Temple's bound for H₆⁵⁺ as a centred square pyramid

Nucleus 1 (charge 1) is at (0,0,0); nuclei 2–5 (charge 1) are at height z = 0, 4 from the z axis, at azimuths 0°, 90°, 180° and 270°; nucleus 6 (charge 1) is at (0,0,2.4). They are held fixed. An electron in ℝ³, at distances r₁, …, r₆ from them, has H = −½Δ − 1/r₁ − … − 1/r₆ in atomic units. We enclose its ground energy E from a trial function's mean ⟨H⟩ and variance σ².

Bounds are rounded outwards (lower ones down, upper ones up), and gaps come from the printed numbers. Each basis's ⟨H⟩ and Eckart's numerator are rounded up, and ρ and Eckart's denominator down.

The point group C₄v makes the sites within {2–5} equivalent. The distances, which the sums use unrounded, are
site | to 1 | to 2 | to 3 | to 4 | to 5 | to 6 | others' charge/distance, summed | ⟨H⟩ in its 1s orbital
1 | 0 | 4 | 4 | 4 | 4 | 2.4 | 1.42 | −1.90
2 | 4 | 0 | 5.66 | 8 | 5.66 | 4.66 | 0.943 | −1.44
6 | 2.4 | 4.66 | 4.66 | 4.66 | 4.66 | 0 | 1.27 | −1.76

The ground state has no node, so the group leaves it unchanged, and all trial functions below are invariant too. If ρ is at most the next level of that symmetry, then ⟨(H−E)(H−ρ)⟩ ≥ 0, so E ≥ ⟨H⟩ − σ²/(ρ − ⟨H⟩) once ⟨H⟩ < ρ. Birman–Schwinger with N Sturmian shells on each of the 6 sites and a bounded tail certifies these floors under the first three such levels:
N | lowest | second | third | time
2 | −3.59 | −3.56 | −3.54 | 10 ms
4 | −2.22 | −2.04 | −2.01 | 10 ms
6 | −2.02 | −1.70 | −1.60 | 30 ms
8 | −2.00 | −1.63 | −1.51 | 60 ms
12 | −1.98 | −1.61 | −1.47 | 0.4 s
16 | −1.976 | −1.600 | −1.460 | 3.1 s
So take ρ = −1.6.

As a first trial function u, add up
2e^(−0.1r₁²) + 10e^(−0.5r₁²) + 7e^(−3r₁²);
6e^(−0.5r₆²) + 4e^(−3r₆²).
With T = −½Δ and V = T − H, normalized u has ⟨T⟩ = 0.524, ⟨V⟩ = 2.467, ‖Tu‖² = 0.962, 2⟨Tu,Vu⟩ = 3.970 and ⟨V²⟩ = 7.075. So ⟨H⟩ is in [−1.944, −1.943] and σ² = ‖Hu‖² − ⟨H⟩² ≈ 0.962 − 3.970 + 7.075 − 3.776, from unrounded integrals, is at most 0.292, which gives E ≥ −1.944 − 0.292/0.343 ≥ −2.80.

Now give each site Gaussians with exponents 0.025×2.5ʲ, j = 0–31 for s, 1–10 for p, 1–6 for d and 2–4 for f, and keep their combinations of that symmetry; the interval integrals take 6.4 s. Temple uses the Ritz vector, and Lehmann's bound is Temple's maximized over the basis, which grows in j or in angular momentum, whichever gives the smaller σ². The split is the percentage of σ² within 0.12 of a site, from 0.12 to 1.2, and beyond 1.2 (uncertified).
basis | size | ⟨H⟩ | σ² ≤ | split | Temple | Lehmann | its gap/(−E)
s, j≤3 | 12 | −1.907 | 0.332 | 37/52/11 | −2.99 | −2.78 | 44%
s, j≤6 | 21 | −1.954 | 0.224 | 80/15/5 | −2.59 | −2.44 | 25%
s, j≤10 | 33 | −1.956 | 0.0606 | 66/17/17 | −2.13 | −2.11 | 7.8%
s, j≤15 | 48 | −1.9563 | 0.0243 | 17/41/42 | −2.025 | −2.010 | 2.7%
sp, j≤15 | 88 | −1.9727 | 0.00512 | 80/12/8 | −1.987 | −1.986 | 0.67%
sp, j≤20 | 103 | −1.97272 | 0.00144 | 30/42/28 | −1.9766 | −1.9762 | 0.18%
spd, j≤20 | 133 | −1.97295 | 0.000508 | 82/8/10 | −1.9744 | −1.9743 | 0.068%
spd, j≤25 | 148 | −1.972954 | 0.000137 | 34/30/36 | −1.97333 | −1.97329 | 0.017%
spdf, j≤25 | 166 | −1.972966 | 6.20×10⁻⁵ | 70/12/18 | −1.97314 | −1.97312 | 0.0078%
spdf, j≤31 | 184 | −1.9729666 | 2.25×10⁻⁵ | 18/32/50 | −1.973027 | −1.973014 | 0.0024%
In the last row Temple's bound is 2.25×10⁻⁵/0.373 ≈ 6.0×10⁻⁵ under ⟨H⟩, and beats the Sturmian floor −1.976.

Raising the top exponent from 2.3×10⁶ to 2.2×10⁸ divides σ² by 3.7 and lifts Temple's bound by 0.0011, while the unrounded ⟨H⟩ moves by less than 10⁻⁹. A missing cusp costs variance in proportion to (charge × ψ)² at the site. The best ψ has |ψ| = 0.49 at {1}, |ψ| = 0.026 at {2–5} and |ψ| = 0.32 at {6}, which, counting every site, predicts shares of 69%, 1% and 30% (rounded to total 100%); within 0.12 of the sites, the row spd, j≤20 has 69%, 1% and 30% (rounded to total 100%).

Leaving out some of the 184 functions moves the two unrounded bounds as follows:
left out | ⟨H⟩ rises by | Lehmann falls by
j>10 | 6.2×10⁻⁶ | 0.094
exponents up to 0.0625 | 6.7×10⁻⁷ | 5.9×10⁻⁶
p | 0.0077 | 0.0099
d | 0.00020 | 0.0017
f | 1.3×10⁻⁵ | 0.00016
those on {1} | 0.042 | 0.036
those on {2–5} | 0.0012 | 0.0012
those on {6} | 0.017 | 0.0071

The second level's floor from N = 4, −2.04, is under E itself and can't serve as ρ. With ρ = −1.7 from N = 6, Temple's last gap would be 8.2×10⁻⁵ in place of 6.0×10⁻⁵. Lehmann's method with two levels under ρ = −1.46 gives E ≥ −1.973001. Its floor for the second level of this symmetry, with the second Ritz value, puts that level in [−1.59552, −1.59534], which is [0.37744, 0.37767] above E. By Eckart's inequality, at most (⟨H⟩ − E)/(ρ − E) ≤ 3.5×10⁻⁵/0.373 ≤ 9.4×10⁻⁵ of the last Ritz vector's squared norm lies outside the true state. Altogether −1.973001 ≤ E ≤ −1.9729666.